A lower bound worked in full for H₃SiSeH with Si–H1 and Si–H3 at 3 Å, (4e, 4o)

The model geometry is Cs, with these bond lengths in Å: Si–Se 2.29; Si–H1, Si–H3 1.49; Si–H2 1.49; Se–H4 1.47. Angles: H2–Si–Se 105°, H1–Si–Se 112°, H4–Se–Si 93°. Dihedrals: H1–Si–Se–H4 61°, H2–Si–Se–H4 180°. From there Si–H1 and Si–H3 are set to 3 Å, the pieces moving rigidly. H is the Coulomb Hamiltonian of 4 electrons in the 4 natural orbitals of a ¹A′ CASSCF/cc-pVDZ solution, with 24 inner orbitals (18 a′, 6 a″) kept full.

Orbitals (Cs labels; main atomic weights):
1 (a′): on Si; Si 3s 46%, Si 3p 40%
2 (a″): σ(Si–H1, Si–H3); H1/H3 1s 92%
3 (a′): σ*(Si–H1, Si–H3); H1/H3 1s 90%
4 (a″): σ*(Si–H1, Si–H3); Si 3p 77%, H1/H3 1s 7%, non-valence 10%

With E_pq = Σ_σ a†_pσ a_qσ, and leaving out the constant energy of the nuclei and inner orbitals, H = Σ h_pq E_pq + ½ Σ (pq|rs)(E_pq E_rs − δ_qr E_ps). The integrals below, rounded to whole millihartrees (mEh), define this finite model, whose lower bounds say nothing about the continuum. Those not related to them by permutation symmetry are zero.
h₁₁ = −1171, h₂₂ = −1010, h₃₃ = −980, h₄₄ = −933, h₁₃ = −12, h₂₄ = −34
(11|11) = 383, (22|22) = 342, (33|33) = 345, (44|44) = 379, (11|22) = 216, (11|33) = 225, (11|44) = 360, (22|33) = 342, (22|44) = 218, (33|44) = 224
(12|12) = 31, (13|13) = 34, (14|14) = 70, (23|23) = 218, (24|24) = 27, (34|34) = 32
(11|13) = 56, (11|24) = 36, (12|14) = 22, (12|23) = −74, (12|34) = 29, (13|22) = −43, (13|24) = 27, (13|33) = −39, (13|44) = 48, (14|23) = −7, (14|34) = 21, (22|24) = −45, (23|34) = −74, (24|33) = −45, (24|44) = 39

Enclose its lowest singlet energy E by a trial state and a certificate short enough to check.

Energy bounds are rounded outwards (lower ones down, upper ones up), and floors on eigenvalues and the certificate's constant are rounded down. Gaps come from the printed energies.

The determinant Φ with occupations |2200⟩ has E₀ = 2h₁₁ + 2h₂₂ + (11|11) + (22|22) + 4(11|22) − 2(12|12) = −2835. These orthogonal functions have its spin:
E₃₂²Φ/2, with coupling to Φ (23|23) = 218, lies −2h₂₂ + 2h₃₃ − (22|22) + (33|33) − 4(11|22) + 4(11|33) + 2(12|12) − 2(13|13) = 93 above it
E₃₁E₄₂Φ, with squared norm 4 and coupling to Φ 4(13|24) − 2(14|23) = 122
E₄₁²Φ/2, with coupling to Φ (14|14) = 70
E₃₁²E₄₂²Φ/4, with coupling to Φ 0
On Φ and these, H − E₀ has the lower triangle [0; 218, 93; 122, −44, 846; 70, 0, −44, 488; 0, 70, 122, 218, 565]. The coefficients 1, −0.8, −0.11, −0.15, 0.13 give E ≤ −2835 − 342.1021/1.7278 ≤ −3032.99. Full CI, which is numerically exact, gives E ≤ −3041.900, so the correlation energy E₀ − E is 206.900 mEh.

On 4 electrons, H is a sum over pairs of K = (h + h′)/3 + v, where h and h′ act on the pair's two electrons and v is their repulsion. A singlet has on average 3 singlet and 3 triplet pairs. Each costs at least K's lowest eigenvalue for its spin (the D condition). The normalized pair 11 has 2×(−1171)/3 + 383 = −397.7, and 12 has (−1171 − 1010)/3 + 216 ± 31. Here are K's blocks, as rounded lower triangles, each with a floor on its eigenvalues that was proved by exact elimination.
Singlet 11, 13, 22, 24, 33, 44: [−397.7; 73.5, −458.0; 31.0, −104.7, −331.3; 31.1, 22.0, −79.7, −402.7; 34.0, −60.8, 218.0, −104.7, −308.3; 70.0, 29.7, 27.0, 39.1, 32.0, −243.0] ≥ −569.3
Singlet 12, 14, 23, 34: [−480.0; 46.7, −271.3; −121.0, 56.0, −103.3; 20.0, 65.0, −130.3, −381.7] ≥ −541.3
Triplet 12, 14, 23, 34: [−542.0; 2.7, −411.3; −27.0, 2.0, −539.3; 34.0, 23.0, −17.7, −445.7] ≥ −569.3
Triplet 13, 24: [−526.0; 36.0, −456.7] ≥ −541.4
So E ≥ −3×569.3 − 3×569.3 = −3415.8, a gap of 181% of the correlation energy.

Holes give the Q condition. The full shell has the Fock elements F₁₁ = −1171 + 383 + 2×216 − 31 + 2×225 − 34 + 2×360 − 70 = 679, F₂₂ = −1010 + 342 + 2×216 − 31 + 2×342 − 218 + 2×218 − 27 = 608, F₃₃ = −980 + 345 + 2×225 − 34 + 2×342 − 218 + 2×224 − 32 = 663, F₄₄ = −933 + 379 + 2×360 − 70 + 2×218 − 27 + 2×224 − 32 = 921, F₁₃ = 68 and F₂₄ = −6, and the energy tr(h + F) = −1223. Its 4 holes have −F for h and the same repulsion, and form 3 singlet and 3 triplet pairs.
Singlet 11, 13, 22, 24, 33, 44: [−69.7; 47.1, −188.3; 31.0, −104.7, −63.3; 31.1, 22.0, −60.8, −264.7; 34.0, −87.2, 218.0, −104.7, −97.0; 70.0, 29.7, 27.0, 58.0, 32.0, −235.0] ≥ −360.7
Singlet 12, 14, 23, 34: [−182.0; 60.0, −103.3; −139.7, 56.0, 136.3; 20.0, 46.3, −117.0, −272.0] ≥ −332.8
Triplet 12, 14, 23, 34: [−244.0; 16.0, −243.3; −8.3, 2.0, −299.7; 34.0, 4.3, −31.0, −336.0] ≥ −359.8
Triplet 13, 24: [−256.3; 36.0, −318.7] ≥ −335.2
So E ≥ −1223 − 3×360.7 − 3×359.8 = −3384.5, a gap of 166%.

Subtracting squares first does better. Let γ_pq = ⟨E_pq⟩ and Γ_pq,rs = Σ_στ ⟨a†_pσ a†_qτ a_sτ a_rσ⟩ = Γ_qp,sr = Γ_rs,pq in a real state, so that ⟨H⟩ = Σ h_pq γ_pq + ½ Σ (pr|qs) Γ_pq,rs. ‖B‖² is ⟨B†B⟩ summed over any spin components, P†_pq = a†_p↑a†_q↓ + a†_q↑a†_p↓ (one term if p = q), and σ_pq = a†_p σ a_q with Pauli's matrices.
s₁ = ‖E₁₄ − 0.96E₃₂ + 0.95E₁₂ − 0.87E₂₃‖² = 1.8241γ₂₂ + 0.7569γ₃₃ + γ₄₄ + 1.9γ₂₄ + 0.9025Γ₁₂,₂₁ + Γ₁₄,₄₁ + 1.6785Γ₂₃,₃₂ − 1.824Γ₁₂,₂₃ + 1.9Γ₁₂,₄₁ − 1.92Γ₁₂,₄₃ − 1.653Γ₁₃,₂₂ − 1.74Γ₁₃,₄₂ + 1.6704Γ₂₂,₃₃
s₂ = ‖P†₁₁ + 0.66P†₃₃ + 0.63P†₂₂ + 0.2P†₄₄‖² = 1.8725 − γ₁₁ − 0.3969γ₂₂ − 0.4356γ₃₃ − 0.04γ₄₄ + 0.5Γ₁₁,₁₁ + 0.19845Γ₂₂,₂₂ + 0.2178Γ₃₃,₃₃ + 0.02Γ₄₄,₄₄ + 0.63Γ₁₁,₂₂ + 0.66Γ₁₁,₃₃ + 0.2Γ₁₁,₄₄ + 0.4158Γ₂₂,₃₃ + 0.126Γ₂₂,₄₄ + 0.132Γ₃₃,₄₄
s₃ = ‖P†₂₃ − 0.54P†₁₂ − 0.23P†₃₄‖² = 2.689 − 0.2916γ₁₁ − 1.2916γ₂₂ − 1.0529γ₃₃ − 0.0529γ₄₄ + 1.08γ₁₃ + 0.46γ₂₄ + 0.2916Γ₁₂,₁₂ + 0.2916Γ₁₂,₂₁ + Γ₂₃,₂₃ + Γ₂₃,₃₂ + 0.0529Γ₃₄,₃₄ + 0.0529Γ₃₄,₄₃ − 1.08Γ₁₂,₂₃ − 1.08Γ₁₂,₃₂ + 0.2484Γ₁₂,₃₄ + 0.2484Γ₁₂,₄₃ − 0.46Γ₂₃,₃₄ − 0.46Γ₂₃,₄₃
s₄ = ‖E₁₄ − 0.79E₂₃ − 0.62E₃₂ + 0.33E₄₁‖² = 0.1089γ₁₁ + 0.3844γ₂₂ + 0.6241γ₃₃ + γ₄₄ + 1.1089Γ₁₄,₄₁ + 1.0085Γ₂₃,₃₂ + 0.66Γ₁₁,₄₄ − 1.7614Γ₁₂,₄₃ − 1.9892Γ₁₃,₄₂ + 0.9796Γ₂₂,₃₃
s₅ = ‖P†₁₁ + 0.32P†₁₃ + 0.23P†₂₄ + 0.2P†₄₄‖² = 1.3506 − 1.1024γ₁₁ − 0.0529γ₂₂ − 0.1024γ₃₃ − 0.0929γ₄₄ − 0.64γ₁₃ − 0.092γ₂₄ + 0.5Γ₁₁,₁₁ + 0.1024Γ₁₃,₁₃ + 0.1024Γ₁₃,₃₁ + 0.0529Γ₂₄,₂₄ + 0.0529Γ₂₄,₄₂ + 0.02Γ₄₄,₄₄ + 0.64Γ₁₁,₁₃ + 0.46Γ₁₁,₂₄ + 0.2Γ₁₁,₄₄ + 0.1472Γ₁₃,₂₄ + 0.1472Γ₁₃,₄₂ + 0.128Γ₁₃,₄₄ + 0.092Γ₂₄,₄₄
s₆ = ‖−0.56E₄₄ − 0.51E₁₁ − 0.06E₁₃ + 1‖² = 1 − 0.7599γ₁₁ + 0.0036γ₃₃ − 0.8064γ₄₄ − 0.0588γ₁₃ + 0.2601Γ₁₁,₁₁ + 0.0036Γ₁₃,₃₁ + 0.5712Γ₁₄,₁₄ + 0.3136Γ₄₄,₄₄ + 0.0612Γ₁₁,₁₃ + 0.0672Γ₁₄,₃₄
s₇ = ‖P†₂₂ + 0.73P†₃₃ − 0.56P†₁₃‖² = 2.1601 − 0.3136γ₁₁ − γ₂₂ − 0.8465γ₃₃ + 0.8176γ₁₃ + 0.3136Γ₁₃,₁₃ + 0.3136Γ₁₃,₃₁ + 0.5Γ₂₂,₂₂ + 0.26645Γ₃₃,₃₃ − 1.12Γ₁₃,₂₂ − 0.8176Γ₁₃,₃₃ + 0.73Γ₂₂,₃₃
s₈ = ‖σ₃₃ + 0.95σ₂₄ + 0.62σ₂₂‖² = 1.1532γ₂₂ + 3γ₃₃ + 2.7075γ₄₄ + 3.534γ₂₄ − 1.1532Γ₂₂,₂₂ − 1.24Γ₂₃,₂₃ − 2.48Γ₂₃,₃₂ − 1.805Γ₂₄,₂₄ − 0.9025Γ₂₄,₄₂ − 3Γ₃₃,₃₃ − 3.534Γ₂₂,₂₄ − 3.8Γ₂₃,₃₄ − 1.9Γ₂₃,₄₃

In ⟨H⟩ − 9s₁ − 39s₂ − 109.4s₃ − 25s₄ − 92s₅ − 93s₆ − 55.1s₇ − 0.5s₈, these coefficients change:
constant: −1.8725×39 − 2.689×109.4 − 1.3506×92 − 93 − 2.1601×55.1 ≥ −703.49
γ₁₁: −1171 + 39 + 0.2916×109.4 − 0.1089×25 + 1.1024×92 + 0.7599×93 + 0.3136×55.1 ≈ −913.45
γ₂₂: −1010 − 1.8241×9 + 0.3969×39 + 1.2916×109.4 − 0.3844×25 + 0.0529×92 + 55.1 − 1.1532×0.5 ≈ −819.86
γ₃₃: −980 − 0.7569×9 + 0.4356×39 + 1.0529×109.4 − 0.6241×25 + 0.1024×92 − 0.0036×93 + 0.8465×55.1 − 3×0.5 ≈ −816.01
γ₄₄: −933 − 9 + 0.04×39 + 0.0529×109.4 − 25 + 0.0929×92 + 0.8064×93 − 2.7075×0.5 ≈ −877.46
γ₁₃: −24 − 1.08×109.4 + 0.64×92 + 0.0588×93 − 0.8176×55.1 ≈ −122.85
γ₂₄: −68 − 1.9×9 − 0.46×109.4 + 0.092×92 − 3.534×0.5 ≈ −128.73
Γ₁₁,₁₁: 191.5 − 0.5×39 − 0.5×92 − 0.2601×93 ≈ 101.81
Γ₁₂,₁₂: 216 − 0.2916×109.4 ≈ 184.1
Γ₁₂,₂₁: 31 − 0.9025×9 − 0.2916×109.4 ≈ −9.02
Γ₁₃,₁₃: 225 − 0.1024×92 − 0.3136×55.1 ≈ 198.3
Γ₁₃,₃₁: 34 − 0.1024×92 − 0.0036×93 − 0.3136×55.1 ≈ 6.97
Γ₁₄,₁₄: 360 − 0.5712×93 ≈ 306.88
Γ₁₄,₄₁: 70 − 9 − 1.1089×25 ≈ 33.28
Γ₂₂,₂₂: 171 − 0.19845×39 − 0.5×55.1 + 1.1532×0.5 ≈ 136.29
Γ₂₃,₂₃: 342 − 109.4 + 1.24×0.5 = 233.22
Γ₂₃,₃₂: 218 − 1.6785×9 − 109.4 − 1.0085×25 + 2.48×0.5 ≈ 69.52
Γ₂₄,₂₄: 218 − 0.0529×92 + 1.805×0.5 ≈ 214.04
Γ₂₄,₄₂: 27 − 0.0529×92 + 0.9025×0.5 ≈ 22.58
Γ₃₃,₃₃: 172.5 − 0.2178×39 − 0.26645×55.1 + 3×0.5 ≈ 150.82
Γ₃₄,₃₄: 224 − 0.0529×109.4 ≈ 218.21
Γ₃₄,₄₃: 32 − 0.0529×109.4 ≈ 26.21
Γ₄₄,₄₄: 189.5 − 0.02×39 − 0.02×92 − 0.3136×93 ≈ 157.72
Γ₁₁,₁₃: 112 − 0.64×92 − 0.0612×93 ≈ 47.43
Γ₁₁,₂₂: 31 − 0.63×39 = 6.43
Γ₁₁,₂₄: 44 − 0.46×92 = 1.68
Γ₁₁,₃₃: 34 − 0.66×39 = 8.26
Γ₁₁,₄₄: 70 − 0.2×39 − 0.66×25 − 0.2×92 = 27.3
Γ₁₂,₂₃: −148 + 1.824×9 + 1.08×109.4 ≈ −13.43
Γ₁₂,₃₂: −86 + 1.08×109.4 ≈ 32.15
Γ₁₂,₃₄: 54 − 0.2484×109.4 ≈ 26.83
Γ₁₂,₄₁: 44 − 1.9×9 = 26.9
Γ₁₂,₄₃: −14 + 1.92×9 − 0.2484×109.4 + 1.7614×25 ≈ 20.14
Γ₁₃,₂₂: −148 + 1.653×9 + 1.12×55.1 ≈ −71.41
Γ₁₃,₂₄: 58 − 0.1472×92 ≈ 44.46
Γ₁₃,₃₃: −78 + 0.8176×55.1 ≈ −32.95
Γ₁₃,₄₂: −14 + 1.74×9 + 1.9892×25 − 0.1472×92 ≈ 37.85
Γ₁₃,₄₄: 42 − 0.128×92 ≈ 30.22
Γ₁₄,₃₄: 96 − 0.0672×93 ≈ 89.75
Γ₂₂,₂₄: −90 + 3.534×0.5 ≈ −88.23
Γ₂₂,₃₃: 218 − 1.6704×9 − 0.4158×39 − 0.9796×25 − 0.73×55.1 ≈ 122.04
Γ₂₂,₄₄: 27 − 0.126×39 ≈ 22.09
Γ₂₃,₃₄: −148 + 0.46×109.4 + 3.8×0.5 ≈ −95.78
Γ₂₃,₄₃: −90 + 0.46×109.4 + 1.9×0.5 ≈ −38.73
Γ₂₄,₄₄: 78 − 0.092×92 ≈ 69.54
Γ₃₃,₄₄: 32 − 0.132×39 ≈ 26.85
Sharing each, unrounded, among its equal moments gives new integrals, and a new K.
Singlet 11, 13, 22, 24, 33, 44: [−405.35; 4.58, −371.22; 6.43, −50.50, −274.00; 1.19, 41.15, −92.73, −329.15; 8.26, −52.26, 122.04, −104.65, −242.36; 27.30, 21.37, 22.09, 18.83, 26.85, −269.55] ≥ −410.86
Singlet 12, 14, 23, 34: [−402.69; 28.00, −256.82; −11.12, 56.00, −242.55; 23.48, 45.40, −88.71, −320.07] ≥ −410.85
Triplet 12, 14, 23, 34: [−384.65; 1.10, −323.37; −2.32, 2.00, −381.59; 3.34, 3.40, −7.07, −372.49] ≥ −386.09
Triplet 13, 24: [−385.15; 3.31, −374.32] ≥ −386.09
So E ≥ −703.49 − 3×410.86 − 3×386.09 = −3094.34, a gap of 25%, and with the short trial state −3094.34 ≤ E ≤ −3032.99.

What each square buys, with the weights optimized afresh each time:
square | E ≥ with those up to it | E ≥ with all but it
s₁ | −3259 | −3113.1
s₂ | −3172.9 | −3104.1
s₃ | −3168.2 | −3160.5
s₄ | −3153.3 | −3130.0
s₅ | −3135.2 | −3129.8
s₆ | −3122.0 | −3122.0
s₇ | −3094.5 | −3122.0
s₈ | −3094.2 | −3094.5

A semidefinite program over all squares of aa, a†a† and a†a (DQG) certifies −3043.025 (a gap of 0.54%, in 0.02 s). Adding T1 and T2′, the sums of two squares of cubic operators whose three-electron terms cancel, gives −3041.901 (exact but for rounding).